Where Temple's bound loses for ¹A₁′, ³A₂″ and ¹A₂″ in He₂H₃⁵⁺ (trigonal bipyramid, R = 1.5 bohr)

Two electrons move in the continuum around fixed nuclei: He(1) and He(2) are the poles of a trigonal bipyramid with every edge R, and H(1), H(2) and H(3) go round its equator, where R = 1.5. In atomic units Ĥ = h₁ + h₂ + 1/r₁₂, with h = −∇²/2 − 2/r_He(1) − 2/r_He(2) − 1/r_H(1) − 1/r_H(2) − 1/r_H(3). Energies omit the nuclear repulsion, 3·1/1.5 + 6·2/1.5 + 4/2.449 ≈ 11.633. The point group is D3h, with He(1) at (0, 0, 1.22) and H(1) at (0.87, 0, 0) and the others placed by symmetry. In each of the sectors ¹A₁′ (totally symmetric), ³A₂″ (transforming like z) and ¹A₂″, the levels are E₀ ≤ E₁ ≤ …, with each multiplet counted once. How is a trial function's residual spread over kinetic energy, and what does weighting it gain?

Bounds are rounded outwards (lower ones and ρ down, upper ones up), and gaps and percentages come from the printed numbers. Gaps, w and w·m are rounded up, and shares of ‖r‖² down.

Certified lower bounds on the levels of h include −5.331 (1a₁′), −4.726 (1a₂″), −3.560 (2a₁′) and −2.118 (2a₂″). Their sums bound the levels of Ĥ, as the repulsion is positive. Bazley's projection, 1/r₁₂ ≥ (Q r₁₂ Q)⁻¹ with Q spanned by the pairs of 33 orbitals, restores part of it:

sector | some low configurations without repulsion | Bazley's E₀ ≥ | Bazley's E₁ ≥
¹A₁′ | (1a₁′)² −10.662, (1a₂″)² −9.452, 1a₁′ 2a₁′ −8.891 | −9.893 | −8.721
³A₂″ | 1a₁′ 1a₂″ −10.057, 1a₂″ 2a₁′ −8.286, 1a₁′ 2a₂″ −7.449 | −9.534 | −7.743
¹A₂″ | 1a₁′ 1a₂″ −10.057, 1a₂″ 2a₁′ −8.286, 1a₁′ 2a₂″ −7.449 | −9.103 | −7.435

For a normalized ψ of K symmetrized correlated Gaussians, λ = ⟨Ĥ⟩ is an upper bound and r = (Ĥ − λ)ψ is the residual. If λ < ρ ≤ E₁, then (Ĥ − E₀)(Ĥ − ρ) ≥ 0, which gives Temple's E₀ ≥ λ − ‖r‖²/(ρ − λ). Even with half its kinetic energy, h is certified to stay above −7.8. So with T the electrons' kinetic energy and any s > 0, Ĥ + c ≥ (T + s)/2 for c = 15.6 + s/2. Dividing the product by Ĥ + c discounts the residual's short wavelengths, and gives the weighted bound E₀ ≥ λ − μ(ρ + c)/(ρ − λ) for a certified μ ≥ 2⟨r|(T + s)⁻¹|r⟩. Both norms are rounded up far enough to cover the rounding of λ.

Both norms come from m(t) = ⟨r|exp(−tT)|r⟩, in which kinetic energies above about 1/t are damped: ‖r‖² = m(0), and μ must be at least 2∫exp(−st)m(t)dt over t > 0. That integrand is convex, so trapezoids overestimate it, and any μ ≥ Σ w·m will do. The weight w is exp(−st) times the lengths of the intervals beside t, with 2/s for the unbounded one. Each sector's first table has m for several bases, and that sum for the largest, all rounded up. Its second compares some smaller bases' gaps with their error, estimated by the height δ of their λ above the best one.

¹A₁′ has ρ = −8.721, s = 2 and c = 16.6:

t | m, K = 8 | m, K = 32 | m, K = 128 | w | w·m
0 | 3.20 | 0.722 | 0.119 | 2.00×10⁻⁵ | 2.38×10⁻⁶
2×10⁻⁵ | not computed | not computed | 0.00728 | 0.000100 | 7.28×10⁻⁷
0.0001 | not computed | 0.147 | 0.00234 | 0.000480 | 1.13×10⁻⁶
0.0005 | 1.45 | 0.0556 | 0.000739 | 0.00190 | 1.41×10⁻⁶
0.002 | 0.686 | 0.0199 | 0.000286 | 0.00947 | 2.71×10⁻⁶
0.01 | 0.219 | 0.00537 | 8.29×10⁻⁵ | 0.0471 | 3.91×10⁻⁶
0.05 | 0.0510 | 0.00110 | 1.48×10⁻⁵ | 0.172 | 2.55×10⁻⁶
0.2 | 0.0122 | 0.000150 | 1.58×10⁻⁶ | 0.637 | 1.01×10⁻⁶
1 | 0.00234 | 8.29×10⁻⁶ | 4.57×10⁻⁸ | 0.244 | 1.12×10⁻⁸

The sum is at most 1.59×10⁻⁵. With μ = 1.59×10⁻⁵ and λ = −9.863937 the gap is 1.59×10⁻⁵·7.879/1.142937 ≤ 0.000110, against Temple's 0.119/1.142937 ≤ 0.105. So E₀ ∈ [−9.864047, −9.863937].

K | λ | δ | ‖r‖² | μ | Temple gap/δ | weighted gap/δ
2 | −9.724 | 0.140 | 6.06 | 0.259 | 43 | 15
4 | −9.805 | 0.0589 | 4.95 | 0.131 | 78 | 16
8 | −9.847 | 0.0169 | 3.20 | 0.0383 | 168 | 16
16 | −9.8610 | 0.00294 | 1.76 | 0.00739 | 525 | 17
32 | −9.86358 | 0.000357 | 0.722 | 0.000977 | 1770 | 19

³A₂″ has ρ = −7.743, s = 2 and c = 16.6:

t | m, K = 8 | m, K = 32 | m, K = 128 | w | w·m
0 | 2.91 | 0.634 | 0.112 | 5.00×10⁻⁶ | 5.60×10⁻⁷
5×10⁻⁶ | not computed | not computed | 0.00677 | 2.00×10⁻⁵ | 1.36×10⁻⁷
2×10⁻⁵ | not computed | not computed | 0.00266 | 9.50×10⁻⁵ | 2.53×10⁻⁷
0.0001 | not computed | 0.0651 | 0.000779 | 0.000480 | 3.74×10⁻⁷
0.0005 | 0.759 | 0.0227 | 0.000222 | 0.00190 | 4.22×10⁻⁷
0.002 | 0.312 | 0.00761 | 7.96×10⁻⁵ | 0.00947 | 7.54×10⁻⁷
0.01 | 0.110 | 0.00207 | 2.30×10⁻⁵ | 0.0471 | 1.09×10⁻⁶
0.05 | 0.0256 | 0.000481 | 4.75×10⁻⁶ | 0.172 | 8.17×10⁻⁷
0.2 | 0.00426 | 7.11×10⁻⁵ | 6.24×10⁻⁷ | 0.637 | 3.98×10⁻⁷
1 | 0.000301 | 4.63×10⁻⁶ | 3.27×10⁻⁸ | 0.244 | 7.98×10⁻⁹

The sum is at most 4.82×10⁻⁶. With μ = 4.82×10⁻⁶ and λ = −9.5227368 the gap is 4.82×10⁻⁶·8.857/1.7797368 ≤ 0.0000240, against Temple's 0.112/1.7797368 ≤ 0.0630. So E₀ ∈ [−9.5227608, −9.5227368].

K | λ | δ | ‖r‖² | μ | Temple gap/δ | weighted gap/δ
2 | −9.414 | 0.109 | 8.02 | 0.221 | 44 | 11
4 | −9.482 | 0.0407 | 5.64 | 0.0864 | 80 | 11
8 | −9.5146 | 0.00814 | 2.91 | 0.0183 | 202 | 11
16 | −9.5214 | 0.00134 | 1.50 | 0.00326 | 629 | 12
32 | −9.52258 | 0.000157 | 0.634 | 0.000438 | 2269 | 14

¹A₂″ has ρ = −7.435, s = 5 and c = 18.1:

t | m, K = 8 | m, K = 32 | m, K = 128 | w | w·m
0 | 3.26 | 0.888 | 0.129 | 5.00×10⁻⁶ | 6.45×10⁻⁷
5×10⁻⁶ | not computed | not computed | 0.0169 | 2.00×10⁻⁵ | 3.38×10⁻⁷
2×10⁻⁵ | not computed | not computed | 0.00756 | 9.50×10⁻⁵ | 7.19×10⁻⁷
0.0001 | not computed | 0.171 | 0.00221 | 0.000480 | 1.07×10⁻⁶
0.0005 | 1.32 | 0.0554 | 0.000656 | 0.00190 | 1.25×10⁻⁶
0.002 | 0.576 | 0.0195 | 0.000230 | 0.00941 | 2.17×10⁻⁶
0.01 | 0.196 | 0.00539 | 6.19×10⁻⁵ | 0.0457 | 2.83×10⁻⁶
0.05 | 0.0458 | 0.00116 | 1.20×10⁻⁵ | 0.148 | 1.78×10⁻⁶
0.2 | 0.00728 | 0.000168 | 1.41×10⁻⁶ | 0.203 | 2.87×10⁻⁷

The sum is at most 1.11×10⁻⁵. With μ = 1.11×10⁻⁵ and λ = −9.0230363 the gap is 1.11×10⁻⁵·10.665/1.5880363 ≤ 0.0000746, against Temple's 0.129/1.5880363 ≤ 0.0813. So E₀ ∈ [−9.0231109, −9.0230363].

K | λ | δ | ‖r‖² | μ | Temple gap/δ | weighted gap/δ
2 | −8.908 | 0.115 | 6.76 | 0.190 | 40 | 12
4 | −8.980 | 0.0430 | 4.74 | 0.0739 | 71 | 12
8 | −9.007 | 0.0160 | 3.26 | 0.0269 | 130 | 11
16 | −9.0204 | 0.00264 | 1.79 | 0.00599 | 428 | 15
32 | −9.02266 | 0.000376 | 0.888 | 0.000913 | 1488 | 16

At most 2.72 m(t) of ‖r‖² can lie at kinetic energies T < 1/t, so the rest lies higher. That share is shown for the largest basis, using a lower bound on its ‖r‖². The table also gives the factors by which the error and the two norms fall as K grows, and the enclosure's width relative to the ionization energy (the ion's ground energy, from a separate trial function, less this level's upper bound: −5.329 + 9.863 = 4.534 for ¹A₁′, −5.329 + 9.522 = 4.193 for ³A₂″, −5.329 + 9.023 = 3.694 for ¹A₂″).

sector | share of ‖r‖² | K | δ falls by | μ by | ‖r‖² by | width | seconds for the largest basis
¹A₁′ | 1 − 2.72·0.00728/0.116 ≥ 82% at T > 50000 | 8 → 32 | 47 | 39 | 4.4 | 0.0024% | 80
³A₂″ | 1 − 2.72·0.00677/0.111 ≥ 83% at T > 200000 | 8 → 32 | 52 | 42 | 4.6 | 0.00057% | 83
¹A₂″ | 1 − 2.72·0.00756/0.128 ≥ 83% at T > 50000 | 8 → 32 | 43 | 29 | 3.7 | 0.0020% | 80